Cutting planes from counting electrons and coupling spins: four empty orbitals and three lone pairs of AlN²⁺ at 4.85 Å

AlN²⁺, with its nuclei 4.85 Å apart along z. We keep 6 electrons in 7 localized RHF/cc-pVTZ orbitals, and freeze the other 12. Filled in the mean field: 1 = s(N), 2 = s(Al), 3 = px(N). Empty: 4 = py(Al), 5 = px(Al), 6 = pz(Al), 7 = pz(N).

H = Σ h_pq E_pq + ½ Σ (pq|rs)(E_pq E_rs − δ_qr E_ps), where E_pq = a_p†a_q + b_p†b_q, and a and b annihilate up and down electrons. Our bounds are for this finite model, defined by these rounded integrals, with h_pq = h_qp, (pq|rs) = (qp|rs) = (rs|pq) and all others zero. All energies are in millihartree.
h11 = −3826, h22 = −1587, h33 = −3384, h44 = −1297, h55 = −1297, h66 = −1332, h77 = −3331, h12 = −2, h16 = 12, h17 = 21, h26 = −77, h27 = 36, h35 = 4, h67 = −3
(11|11) = 727, (11|22) = 112, (11|33) = 720, (11|44) = 106, (11|55) = 106, (11|66) = 113, (11|77) = 700, (22|22) = 372, (22|33) = 111, (22|44) = 322, (22|55) = 322, (22|66) = 322, (22|77) = 113, (33|33) = 767, (33|44) = 106, (33|55) = 106, (33|66) = 112, (33|77) = 673, (44|44) = 312, (44|55) = 277, (44|66) = 277, (44|77) = 107, (55|55) = 312, (55|66) = 277, (55|77) = 107, (66|66) = 313, (66|77) = 114, (77|77) = 728
(13|13) = 149, (17|17) = 142, (24|24) = 67, (25|25) = 67, (26|26) = 69, (37|37) = 38, (45|45) = 18, (46|46) = 18, (56|56) = 18
(11|16) = −4, (11|17) = −2, (11|26) = 18, (11|27) = −12, (11|35) = −1, (11|67) = 2, (22|17) = −9, (22|26) = 4, (22|27) = 6, (22|67) = 2, (33|16) = −4, (33|26) = 18, (33|27) = −11, (33|35) = −2, (33|67) = 2, (44|17) = −8, (44|26) = −3, (44|27) = 5, (44|67) = 1, (55|17) = −8, (55|26) = −3, (55|27) = 5, (55|67) = 1, (66|17) = −10, (66|26) = −8, (66|27) = 5, (66|67) = 1, (77|16) = −4, (77|17) = 3, (77|26) = 19, (77|27) = −12, (77|35) = −1, (77|67) = 2
(12|17) = −3, (13|25) = 1, (13|36) = −1, (13|37) = 1, (13|56) = 1, (16|17) = 1, (17|26) = −3, (23|37) = −1, (24|46) = −3, (24|47) = 2, (25|56) = −3, (25|57) = 2, (26|67) = 1

How far can a lower bound on the energy E of the lowest singlet be raised by linear inequalities that can be derived by hand, with no new matrix conditions? The variational 2-RDM (two-electron reduced density matrix) lower bound, or bootstrap, is a semidefinite program. Its unknowns are the one- and two-body moments (expectation values), and it minimizes ⟨H⟩ under conditions that the true state meets. The moments that it finds, the minimizer, need not be those of any state. They can be taken real, and averaged over spin rotations and the changes of orbitals' signs that leave H unchanged. We start with the sum rules ⟨N⟩ = 6, ⟨E_pq N⟩ = 6⟨E_pq⟩ and ⟨S²⟩ = 0, and with ⟨O†O⟩ ≥ 0 for every O that removes two electrons (the P condition), adds two (Q) or moves one (G). At each step we try several further conditions, and keep the cheapest that gains at least two thirds as much as the best.

For orbital 1, say, α1 = a1†a1, β1 = b1†b1, α1′ = 1 − α1, n1 = E11, m1 = 2 − n1, q1 = n1 − 1, S1 is its spin, and z1 and s1 project on zero and single occupation. A configuration lists the number of electrons in each orbital. The upper bound comes from a truncated configuration-interaction (CI) trial state, here CISDT (up to three electrons moved from 2220000), at −12312.039. Its main configurations, with their weights rounded down, are 2210001 95.3%, 2010021 1.6%, 2012001 1.4%, 2010201 1.4%. We build several such states with the help of full CI, which is affordable here, and pick one with a small error. Full CI also guides the search, by showing how much is left to gain. Numbers are computed in floating point unless they are called proved. Proved bounds are rounded outwards. Unproved energies and gains can be off by 1 in their last digit, as we round them so that they add up. Working uses the printed numbers, an expectation value given without working uses the unrounded moments, and a 0 may be a small number rounded.

Step 1. P, Q and G give −12329.737, which leaves a gap of 17.698. We show a few of the moments, rounded, in units of 10⁻³. We mostly pick ones that differ a lot from the trial state's, or that a test below depends on.
moment | meaning | trial state | minimizer
q7 | excess electrons in pz(N) | 0 | 230
s3 | px(N) singly occupied | 1000 | 284
s7 | pz(N) singly occupied | 1000 | 161
q3q7 | excess electrons in px(N) times excess electrons in pz(N) | 0 | −750
S3·S7 | spin correlation of px(N) and pz(N) | −750 | −17
E31² | a pair from s(N) to px(N) | 0 | −15
E73² | a pair from px(N) to pz(N) | 0 | −661
Against the trial state, the minimizer changes the terms of H that move no electrons by +4.28. Among the others, it saves most on moving a pair from px(N) to pz(N) (−25.13).

To find the numbered tests, we scan thousands of simple inequalities at the minimizer, and pick a few that it breaks, favouring short ones with a large estimated gain.

(1) X = q3 + q7, the electrons in px(N) and pz(N) less 2, takes integer values, so X² ≥ X.
⟨X⟩ = ⟨q3 + q7⟩ = −4 + 230 = 226
⟨X²⟩ = ⟨2 − s3 − s7 + 2 q3q7⟩ = 2000 − 284 − 161 + 2(−750) = 55
⟨½X(X − 1)⟩ = ½(55) − ½(226) = −85.5, which is impossible. The trial state gives 0.1.

(2) Let F be the part of H on s(Al), px(N) and pz(N), with the mean field of electrons outside (2 in orbital 1), which makes h22 = −1363, h33 = −2093, h77 = −2073, h23 = 0, h27 = 15 and h37 = 0.
Diagonalizing it for each number of electrons and spin that can occur there, and rounding down to eighths, shows that F is at least: (0, 0) 0, (1, ½) −2093, (2, 0) −3456.625, (2, 1) −3531.25, (3, ½) −4670.625, (3, 3/2) −4670, (4, 0) −5362.875, (4, 1) −5437.125, (5, ½) −5883, (6, 0) −5679.
With X = n2 + n3 + n7 − 4 and T = S2 + S3 + S7, it follows that F ≥ L = −5363 − 617 X + 168 X² − 124 T². This is a subsystem constraint.
As plain numbers, the minimizer has ⟨F⟩ = −5226.31, ⟨X⟩ = −0.1826, ⟨X²⟩ = 0.301 and ⟨T²⟩ = 0.0488, so ⟨F − L⟩ = −5226.31 + 5363 + 617(−0.1826) − 168(0.301) + 124(0.0488) ≈ −20.49, which is impossible. The trial state gives 2.05.

A triangle inequality says that the probabilities of an occupation pattern on three spin orbitals and of its opposite have a nonnegative sum.
A condition's cost is its number of Lagrange multipliers: one for an equation or inequality, and r(r + 1)/2 for each spin block with r rows, which makes 3724 for P, Q and G. Its gain is the rise in the bound when we add it and solve again.
condition | cost | gain
(1) alone | 1 | 14.682
(2) alone | 1 | 4.787
(1) for every choice of orbitals | 21 | 14.682
all triangle inequalities | 728 | 14.554
We keep (1) alone, and the gap falls to 3.016.

Step 2. The unit is now 10⁻⁴.
moment | meaning | trial state | minimizer
s7 | pz(N) singly occupied | 9999 | 185
q3q7 | excess electrons in px(N) times excess electrons in pz(N) | 0 | −9545
S3·S7 | spin correlation of px(N) and pz(N) | −7499 | −226
S4·S7 | spin correlation of py(Al) and pz(N) | 0 | 2
E73² | a pair from px(N) to pz(N) | 0 | −8762

(3) W = 2 S3·S7 − S4·S7 vanishes unless pz(N) has an unpaired electron. If only orbital 3 has one too, W ≥ −3/2, and if only 4 has, W ≥ −¼. If both have, W is ¼ in the quartet and −¼ ± ½√7 in the doublets. So, rounding down, W ≥ −(13/8) s7.
⟨(13/8) s7 + 2 S3·S7 − S4·S7⟩ = (13/8)(185) + 2(−226) − 2 ≈ −153, which is impossible. The trial state gives 1250. Mixing in 153/1403 ≈ 11% of the trial state would repair it, so alone it can close at most that much of the gap.

(4) X = q3 + q7 − m1, the electrons in s(N), px(N) and pz(N) less 4, takes integer values, so X² ≥ X.
⟨X⟩ = ⟨q3 + q7 − m1⟩ = 3565 + (−3429) − 61 = 75
⟨X²⟩ = ⟨2 + m1 + 2 z1 − s3 − s7 − 2 m1q3 − 2 m1q7 + 2 q3q7⟩ = 20000 + 61 + 2(30) − 588 − 185 − 2(61) − 2(61) + 2(−9545) = 14
⟨½X(X − 1)⟩ = ½(14) − ½(75) = −30.5, which is impossible. The trial state gives 1.1.

(5) X = β2′ + α3 + α7 − α1′ − 1 takes integer values, so X(X − 1) ≥ 0.
⟨½X(X − 1)⟩ = ⟨1 + 2 α1′ − β2′ − α3 − α7 − α1′β2′ − α1′α3 − α1′α7 + β2′α3 + β2′α7 + α3α7⟩ = 10000 + 2(31) − 542 − 6783 − 3286 − 24 − 30 − 30 + 47 + 481 + 72 = −33, which is impossible. The trial state gives 0.4.

condition | cost | gain
(3) alone | 1 | 0.043
(4) alone | 1 | 0.410
(5) alone | 1 | 0.743
(2) alone | 1 | 0.000
(4) for every choice of orbitals | 35 | 0.410
(3) for every choice of orbitals | 210 | 0.059
all triangle inequalities | 728 | 0.123
The last addition has cut the gain of (2) from 4.787 to 0.000. We keep (5) alone, and the gap falls to 2.273.

Step 3.
moment | meaning | trial state | minimizer
s7 | pz(N) singly occupied | 9999 | 381
z2 | s(Al) empty | 467 | 478
S2·S3 | spin correlation of s(Al) and px(N) | 0 | −74
S3·S7 | spin correlation of px(N) and pz(N) | −7499 | −366
E73² | a pair from px(N) to pz(N) | 0 | −9244

(6) The spin of s(Al) can't pair fully with px(N) and pz(Al) at once. They have spin j ≤ 1, and its product with a spin ½ is at least −(j + 1)/2. So S2·(S3 + S6) ≥ −s2.
⟨s2 + S2·S3 + S2·S6⟩ = 27 + (−74) + 0 = −47, which is impossible. The trial state gives 0.6.

(7) The spin of px(N) can couple to pz(N) only while that holds one electron, and S3·S7 is −¾ in a singlet and ¼ in a triplet. So S3·S7 ≥ −¾ s7.
⟨¾ s7 + S3·S7⟩ = ¾(381) + (−366) ≈ −80, which is impossible. The trial state gives 0.1.

condition | cost | gain
(6) alone | 1 | 0.038
(7) alone | 1 | 0.091
(4) alone | 1 | 0.057
(6) and (7) | 2 | 0.091
(4) for every choice of orbitals | 35 | 0.057
(7) for every choice of orbitals | 42 | 0.092
(6) for every choice of orbitals | 105 | 0.072
all triangle inequalities | 728 | 0.099
We keep (7) alone, and the gap falls to 2.182.

Step 4.
moment | meaning | trial state | minimizer
s7 | pz(N) singly occupied | 9999 | 79
m1q3 | holes in s(N) times excess electrons in px(N) | 0 | 8
q3q7 | excess electrons in px(N) times excess electrons in pz(N) | 0 | −9889
S3·S7 | spin correlation of px(N) and pz(N) | −7499 | −59
E73² | a pair from px(N) to pz(N) | 0 | −9665
Against the trial state, the minimizer changes the terms of H that move no electrons by +35.84. Among the others, it saves most on moving a pair from px(N) to pz(N) (−36.73).

(8) X = α3 + β3 + α7 − α1′ − β1′ − 1 takes integer values, so X(X − 1) ≥ 0.
⟨½X(X − 1)⟩ = ⟨1 + 2 α1′ + 2 β1′ − α3 − β3 − α7 + α1′β1′ − α1′α3 − β1′α3 − α1′β3 − β1′β3 − α1′α7 − β1′α7 + α3β3 + α3α7 + β3α7⟩ = 10000 + 2(4) + 2(4) − 6006 − 6006 − 4007 + 4 − 4 − 4 − 4 − 4 − 4 − 4 + 5948 + 15 + 54 = −6, which is impossible. The trial state gives 0.

condition | cost | gain
(8) alone | 1 | 0.019
(8) for every choice of orbitals | 105 | 0.053
(6) for every choice of orbitals | 105 | 0.000
all triangle inequalities | 728 | 0.008
We keep (8) for every choice of orbitals, and the gap falls to 2.129.

One more scan finds no promising inequality that differs much from the earlier tests, so we stop.

Erdahl's T1 condition is ⟨O†O + OO†⟩ ≥ 0 for any sum O of products of three annihilators. The three-body terms cancel. T2 is like T1, but for products of a creator followed by two annihilators. T2′ extends T2 by letting each of its two squares add its own single annihilators, on any of the same orbitals, to O.
These four additions cost 108, and close 88% of the gap. Leaving out each addition in turn would lose 0.000, 0.304, 0.000 and 0.053. So (1), for one, could now be dropped. For comparison, P, Q and G would leave 10.855 with all of T1 at a cost of 6958, or 1.990 with all of T2′ at a cost of 74781. On top of all of T2′, our inequalities would still gain 0.115, so it doesn't imply them all.

For the conditions that we kept, the Lagrange multipliers write H as a constant plus terms with nonnegative expectation values (a sum-of-squares certificate, too long to print). Rounding them and the trial state, checking in exact arithmetic and rounding the result outwards proves −12314.168 ≤ E ≤ −12312.039.
Evaluating the certificate in the trial state shows where the remaining gap is, rounded so as to add up: 0.030 in P, 0.077 in Q, 1.989 in G, 0.014 in (5) and 0.019 in (8) for every choice of orbitals. The other conditions have under 0.001 each. Full CI gives −12313.887, so 1.848 of the gap is the trial state's own error.